He₂³⁺ at a bond length of 15, lowest πu state: bounding the mean distance from a nucleus from both sides by a moment bootstrap

An electron moves around two fixed nuclei on the z axis: A, of charge 2, at z = −7.5, and B, of charge 2, at z = 7.5. Its distances are a from A and b from B. E is the lowest level with angular momentum 1 about the z axis. In atomic units, without the constant Coulomb energy between A and B,
  H = −∇²/2 + V, with V = −2/a − 2/b.
Take it as known from a trial state that E ≤ −0.632845. The trial state's other means are not bounds, however. The task is to bound the mean distance from a nucleus in the exact state, without a basis set.

Use the prolate spheroidal coordinates λ = (a + b)/15 and μ = (a − b)/15, and let p = λ² − μ², so that λ ≥ 1, −1 ≤ μ ≤ 1 and V = −8λ/(15p). The lowest state is unique and has no nodes beyond those that its symmetry forces, so it is χ times a function of λ and μ that is even in μ, where χ = x + iy. As ∇²χ = 0, ∇²(χf) = χΔf, where Δf = ∇²f + 2∇χ·∇f/χ. Then
  |∇λ|² = 4(λ² − 1)/(225p), |∇μ|² = 4(1 − μ²)/(225p), ∇λ·∇μ = 0, Δλ = 16λ/(225p), Δμ = −16μ/(225p).
The quantity to bound is the mean of O = 15λ/2. In the trial state, which comes from a large variational calculation, this mean is about 8.81 (computed).

Let ψ be the lowest state, ⟨X⟩ the mean of X with weight |ψ|², and g = ∇ ln(ψ/χ). For any function f, ⟨f(H − E)⟩ = 0, which after integrating by parts reads
  ⟨f|g|²/2 + f(V − E) − Δf/4⟩ = 0.
For any vector field Y, integrating by parts gives
  ⟨Y·g + div Y/2⟩ = 0,
where div includes the weight |χ|², so that div(h∇v) = ∇h·∇v + hΔv. Here Y and ∇f must stay bounded near the charges, have no jumps, and grow at most like a power, so that no boundary term is left. The bootstrap keeps a few of these identities, forgets that they come from a wave function, and allows any probability distribution of the configuration and of g that satisfies them. The bound is the most extreme mean of any allowed distribution. An identity that this distribution already satisfies can't improve it alone. One that it violates may not either, if other distributions tie with it. To prove a bound, add the identities with multipliers, so that f and Y become sums. Completing the square in g gives
  ⟨f(V − E) − Δf/4 + div Y/2 − |Y|²/(2f)⟩ ≤ 0, provided that f ≥ 0.
As f ≥ 0, this stays true with E raised to −0.632845. Call the function in these brackets U. Then if O + U ≥ C everywhere, ⟨O⟩ ≥ C, and if O − U ≤ C everywhere, ⟨O⟩ ≤ C. “Proved” means that this was verified rigorously for all configurations by Bernstein subdivision. Proved bounds are rounded outwards. Limits are for ε → 0⁺, and a vanishing probability can still add to a mean that is large there. The distributions are rounded, so they meet even the kept identities only to within about 3% of their terms.

Each round scans a list of 26 simple identities for single additions, taking each f with its matching Y. It also looks for groups, by adding all the identities up to some degree and, if they gain, dropping the least useful in turn. It sets aside additions that gain too little, are numerically doubtful, or would bring more than 6 new identities or 14 in all. Of the rest it keeps the one with the largest estimate of ln(old gap/new gap)/(n + 1), even if another has a better bound. Here n is the number of identities added, and the gap is to the trial state's mean of O. Any other additions shown are picked afterwards, and only if their bounds are worse and don't nearly tie. The tests on the distributions also come afterwards, and play no part in the choice.

First the lower bound. Start with (1) and (2):
  (1) f = 1: ⟨|g|²⟩/2 − 8⟨λ/p⟩/15 − E = 0.
  (2) Y = ∇λ: ⟨∇λ·g⟩ + 8⟨λ/p⟩/225 = 0.
With f = 0.2 and Y = 4∇λ, ⟨O⟩ ≥ 7.65 is proved.

Round 1. Some of the candidate identities:
  (3) Y = λμ∇μ: ⟨λμ∇μ·g⟩ + 2⟨λ/p⟩/225 − 2⟨λμ²/p⟩/45 = 0.
  (4) f = μ²: ⟨μ²|g|²⟩/2 − 2⟨1/p⟩/225 + 2⟨μ²/p⟩/45 − 8⟨λμ²/p⟩/15 − E⟨μ²⟩ = 0.
  (5) Y = μ²∇λ: ⟨μ²∇λ·g⟩ + 8⟨λμ²/p⟩/225 = 0.
  (6) f = λ: ⟨λ|g|²⟩/2 − 4⟨λ/p⟩/225 − 8⟨λ²/p⟩/15 − E⟨λ⟩ = 0.
  (7) Y = λ∇λ: ⟨λ∇λ·g⟩ + 2⟨λ²/p⟩/45 − 2⟨1/p⟩/225 = 0.
Adding identities to those kept so far would give (computed):
  (3): ⟨O⟩ ≥ 8.24
  (4) and (5): ⟨O⟩ ≥ 7.76
  (6) and (7): ⟨O⟩ ≥ 7.68
Keep (3). With f = 2.7 and Y = 30∇λ − 20λμ∇μ, ⟨O⟩ ≥ 8.22 is proved.
The allowed distribution with the smallest ⟨O⟩ is about this one (computed), which no wave function has:
  probability 1 at λ = 1.098, μ = 0.88 (1.6 from B), with g = −11.1∇λ + 7.16∇μ

Round 2. Some of the candidate identities, tested on this distribution with E = −0.632845:
  (6) as above.
    Here the left side is 0.84 − 0.05 − 1.49 + 0.69 ≈ −0.01.
  (7) as above.
    Here the left side is −0.103 + 0.124 − 0.021 ≈ 0.000.
  (8) Y = λμ³∇μ: ⟨λμ³∇μ·g⟩ + 2⟨λμ²/p⟩/75 − 14⟨λμ⁴/p⟩/225 = 0.
    Here the left side is 0.0498 + 0.0526 − 0.0950 ≈ 0.0074.
  (9) Y = μ∇μ: ⟨μ∇μ·g⟩ + 2⟨1/p⟩/225 − 2⟨μ²/p⟩/45 = 0.
    Here the left side is 0.0586 + 0.0206 − 0.0798 ≈ −0.0006.
Adding identities to those kept so far would give (computed):
  (6) and (7): ⟨O⟩ ≥ 8.33
  (8): ⟨O⟩ ≥ 8.36
  (9): no gain (meaning under about 1% of what is left to gain)
Keep (8). With f = 7.6 and Y = 70∇λ + (30λμ³ − 80λμ)∇μ, ⟨O⟩ ≥ 8.33 is proved.
The allowed distribution with the smallest ⟨O⟩ is about this one (computed), which no wave function has:
  probability 0.87 at λ = 1.115, μ = 0.82 (2.2 from B), with g = −9.21∇λ + 7.2∇μ
  probability 0.13 at λ = 1.114, μ = 1 (on the axis, 0.86 from B), with g = −9.21∇λ + 7.33∇μ

Round 3. Some of the candidate identities, tested on this distribution with E = −0.632845:
  (6) as above.
    Here the left side is 0.68 − 0.04 − 1.37 + 0.71 ≈ −0.02.
  (7) as above.
    Here the left side is −0.091 + 0.114 − 0.018 ≈ 0.005.
  (4) as above.
    Here the left side is 0.441 − 0.018 + 0.070 − 0.930 + 0.452 ≈ 0.015.
  (5) as above.
    Here the left side is −0.0621 + 0.0620 ≈ −0.0001.
Adding identities to those kept so far would give (computed):
  (6) and (7): ⟨O⟩ ≥ 8.49
  (4) and (5): ⟨O⟩ ≥ 8.41
Keep (6) and (7). Leaving one of them out would give, for example (computed):
  (6) alone: no gain
With f = 8 + 5.3λ and Y = (34 + 80λ)∇λ + (50λμ³ − 140λμ)∇μ, ⟨O⟩ ≥ 8.48 is proved.
The allowed distribution with the smallest ⟨O⟩ is about this one (computed), which no wave function has:
  probability 0.85 at λ = 1.111, μ = 0.82 (2.2 from B), with g = −8.85∇λ + 6.98∇μ
  probability 0.15 at λ = 1.14, μ = 1 (on the axis, 1.1 from B), with g = −8.92∇λ + 7.31∇μ
  probability 0.017ε at λ = 1/ε + 1, μ = 1 (far away, on the axis, on the side of B), with g = −15.1∇λ + 17∇μ

Round 4. Some of the candidate identities, tested on this distribution with E = −0.632845:
  (4) as above.
    Here the left side is 0.416 − 0.018 + 0.067 − 0.907 + 0.457 ≈ 0.015.
  (5) as above.
    Here the left side is −0.0613 + 0.0605 ≈ −0.0008.
  (10) Y = μ³∇μ: ⟨μ³∇μ·g⟩ + 2⟨μ²/p⟩/75 − 14⟨μ⁴/p⟩/225 = 0.
    Here the left side is 0.0339 + 0.0405 − 0.0737 ≈ 0.0007.
  (9) as above.
    Here the left side is 0.0504 + 0.0179 − 0.0675 ≈ 0.0008.
  (11) f = λ²: ⟨λ²|g|²⟩/2 + 2⟨1/p⟩/225 − 2⟨λ²/p⟩/45 − 8⟨λ³/p⟩/15 − E⟨λ²⟩ = 0.
    Here the left side tends to +∞.
Adding identities to those kept so far would give (computed):
  (4) and (5): ⟨O⟩ ≥ 8.54
  (10): ⟨O⟩ ≥ 8.51
  (9) and (11): ⟨O⟩ ≥ 8.61
Keep (9) and (11). Leaving one of them out would give, for example (computed):
  (11) alone: ⟨O⟩ ≥ 8.55
  (9) alone: ⟨O⟩ ≥ 8.51
With f = 29.54 − 21.6λ + 4λ² and Y = (143.5 − 50λ)∇λ + (−120μ + 5λμ + 36λμ³)∇μ, ⟨O⟩ ≥ 8.6 is proved.

Now the upper bound. Start with (1) and (2).
No bound is found with these alone, so the search first adds (6) and (9).
With f = 12λ − 5.7 and Y = 50∇λ − 70μ∇μ, ⟨O⟩ ≤ 9.36 is proved.
The allowed distribution with the largest ⟨O⟩ is about this one (computed), which no wave function has:
  probability 0.988 at λ = 1.187, μ = 0.88 (2.3 from B), with g = −5.85∇λ + 7.21∇μ
  probability 0.012 at λ = 6, μ = 1 (on the axis, 38 from B), with g = −0.754∇λ + 1.06∇μ

Round 1. Some of the candidate identities, tested on this distribution with E = −0.632845:
  (5) as above.
    Here the left side is −0.0514 + 0.0510 ≈ −0.0004.
  (12) f = λμ²: ⟨λμ²|g|²⟩/2 − 2⟨λ/p⟩/225 + 2⟨λμ²/p⟩/75 − 8⟨λ²μ²/p⟩/15 − E⟨λμ²⟩ = 0.
    Here the left side is 0.328 − 0.016 + 0.038 − 0.913 + 0.620 ≈ 0.057.
  (13) Y = λμ²∇λ: ⟨λμ²∇λ·g⟩ + 2⟨λ²μ²/p⟩/45 − 2⟨μ²/p⟩/225 = 0.
    Here the left side is −0.0618 + 0.0761 − 0.0107 ≈ 0.0036.
  (4) as above.
    Here the left side is 0.276 − 0.014 + 0.054 − 0.764 + 0.492 ≈ 0.044.
  (7) as above.
    Here the left side is −0.0796 + 0.0980 − 0.0138 ≈ 0.0046.
Adding identities to those kept so far would give (computed):
  (12) and (13): ⟨O⟩ ≤ 9.20
  (4) and (5): ⟨O⟩ ≤ 9.13
  (7): ⟨O⟩ ≤ 9.28
Keep (4) and (5). Leaving one of them out would give, for example (computed):
  (5) alone: no gain
  (4) alone: ⟨O⟩ ≤ 9.22
With f = −4.4 + 12λ + 9μ² and Y = (74 + 50μ²)∇λ − 130μ∇μ, ⟨O⟩ ≤ 9.15 is proved.
The allowed distribution with the largest ⟨O⟩ is about this one (computed), which no wave function has:
  probability 0.834 at λ = 1.156, μ = 0.82 (2.5 from B), with g = −6.93∇λ + 6.87∇μ
  probability 0.16 at λ = 1.164, μ = 1 (on the axis, 1.2 from B), with g = −6.68∇λ + 7∇μ
  probability 0.006 at λ = 11, μ = 0 (in the midplane), with g = −0.58∇λ

Round 2. Some of the candidate identities, tested on this distribution with E = −0.632845:
  (14) f = λ³: ⟨λ³|g|²⟩/2 + 2⟨λ/p⟩/75 − 2⟨λ³/p⟩/25 − 8⟨λ⁴/p⟩/15 − E⟨λ³⟩ = 0.
    Here the left side is 0.67 + 0.05 − 0.22 − 2.02 + 6.03 ≈ 4.51.
  (12) as above.
    Here the left side is 0.348 − 0.018 + 0.040 − 0.928 + 0.528 ≈ −0.030.
  (13) as above.
    Here the left side is −0.0626 + 0.0773 − 0.0115 ≈ 0.0032.
  (15) Y = λ³∇λ: ⟨λ³∇λ·g⟩ + 14⟨λ⁴/p⟩/225 − 2⟨λ²/p⟩/75 = 0.
    Here the left side is −0.192 + 0.236 − 0.061 ≈ −0.017.
  (7) as above.
    Here the left side is −0.083 + 0.102 − 0.015 ≈ 0.004.
Adding identities to those kept so far would give (computed):
  (12) and (13): ⟨O⟩ ≤ 8.98
  (14) and (15): ⟨O⟩ ≤ 8.97
  (7): ⟨O⟩ ≤ 9.04
Keep (14) and (15). Leaving one of them out would give, for example (computed):
  (14) alone: ⟨O⟩ ≤ 8.99
With f = 2.59 + 6λ + 11.6μ² + 2λ³ and Y = (84.3 + 60μ² + 15λ³)∇λ − 168μ∇μ, ⟨O⟩ ≤ 8.972 is proved.
The allowed distribution with the largest ⟨O⟩ is left out, because once rounded it would make an addition that gains look useless.

Round 3. Some of the candidate identities:
  (16) Y = μ⁴∇λ: ⟨μ⁴∇λ·g⟩ + 8⟨λμ⁴/p⟩/225 = 0.
  (17) f = μ⁴: ⟨μ⁴|g|²⟩/2 − 4⟨μ²/p⟩/75 + 28⟨μ⁴/p⟩/225 − 8⟨λμ⁴/p⟩/15 − E⟨μ⁴⟩ = 0.
Adding identities to those kept so far would give (computed):
  (16) and (17): ⟨O⟩ ≤ 8.896
  (7): ⟨O⟩ ≤ 8.963
  (13): ⟨O⟩ ≤ 8.963
Keep (16) and (17). Leaving one of them out would give, for example (computed):
  (16) alone: ⟨O⟩ ≤ 8.963
  (17) alone: ⟨O⟩ ≤ 8.962
With f = 3.3 + 5.6λ + 28.6μ² + 2.5λ³ − 8μ⁴ and Y = (83 + 200μ² + 20λ³ − 70μ⁴)∇λ − 242μ∇μ, ⟨O⟩ ≤ 8.9 is proved.
The allowed distribution with the largest ⟨O⟩ is about this one (computed), which no wave function has:
  probability 0.318 at λ = 1.087, μ = 0.92 (1.3 from B), with g = −7.33∇λ + 7.16∇μ
  probability 0.3 at λ = 1.091, μ = 0.71 (2.9 from B), with g = −7.67∇λ + 6.86∇μ
  probability 0.3 at λ = 1.322, μ = 0.91 (3.1 from B), with g = −7.12∇λ + 6.35∇μ
  probability 0.082 at λ = 1.417, μ = 0.67 (5.6 from B), with g = −7.29∇λ + 5.48∇μ

Round 4. Some of the candidate identities, tested on this distribution with E = −0.632845:
  (7) as above.
    Here the left side is −0.087 + 0.103 − 0.016 ≈ 0.000.
  (18) Y = λ²μ∇μ: ⟨λ²μ∇μ·g⟩ + 2⟨λ²/p⟩/225 − 2⟨λ²μ²/p⟩/45 = 0.
    Here the left side is 0.0564 + 0.0206 − 0.0769 ≈ 0.0001.
  (11) as above.
    Here the left side is 0.63 + 0.02 − 0.10 − 1.43 + 0.90 ≈ 0.02.
  (19) Y = λ²∇λ: ⟨λ²∇λ·g⟩ + 4⟨λ³/p⟩/75 − 4⟨λ/p⟩/225 = 0.
    Here the left side is −0.108 + 0.143 − 0.036 ≈ −0.001.
  (3) as above.
    Here the left side is 0.0493 + 0.0179 − 0.0668 ≈ 0.0004.
Adding identities to those kept so far would give (computed):
  (7): no gain
  (18): ⟨O⟩ ≤ 8.865
  (11) and (19): no gain
  (3): ⟨O⟩ ≤ 8.892
Keep (18). With f = −11.546 + 7.03λ + 12.3μ² + 5.6λ³ − 4μ⁴ and Y = (−12.52 + 16μ² + 47λ³ + 30μ⁴)∇λ + (21.8μ − 90λ²μ)∇μ, ⟨O⟩ ≤ 8.869 is proved.

Together, 8.6 ≤ ⟨O⟩ ≤ 8.869.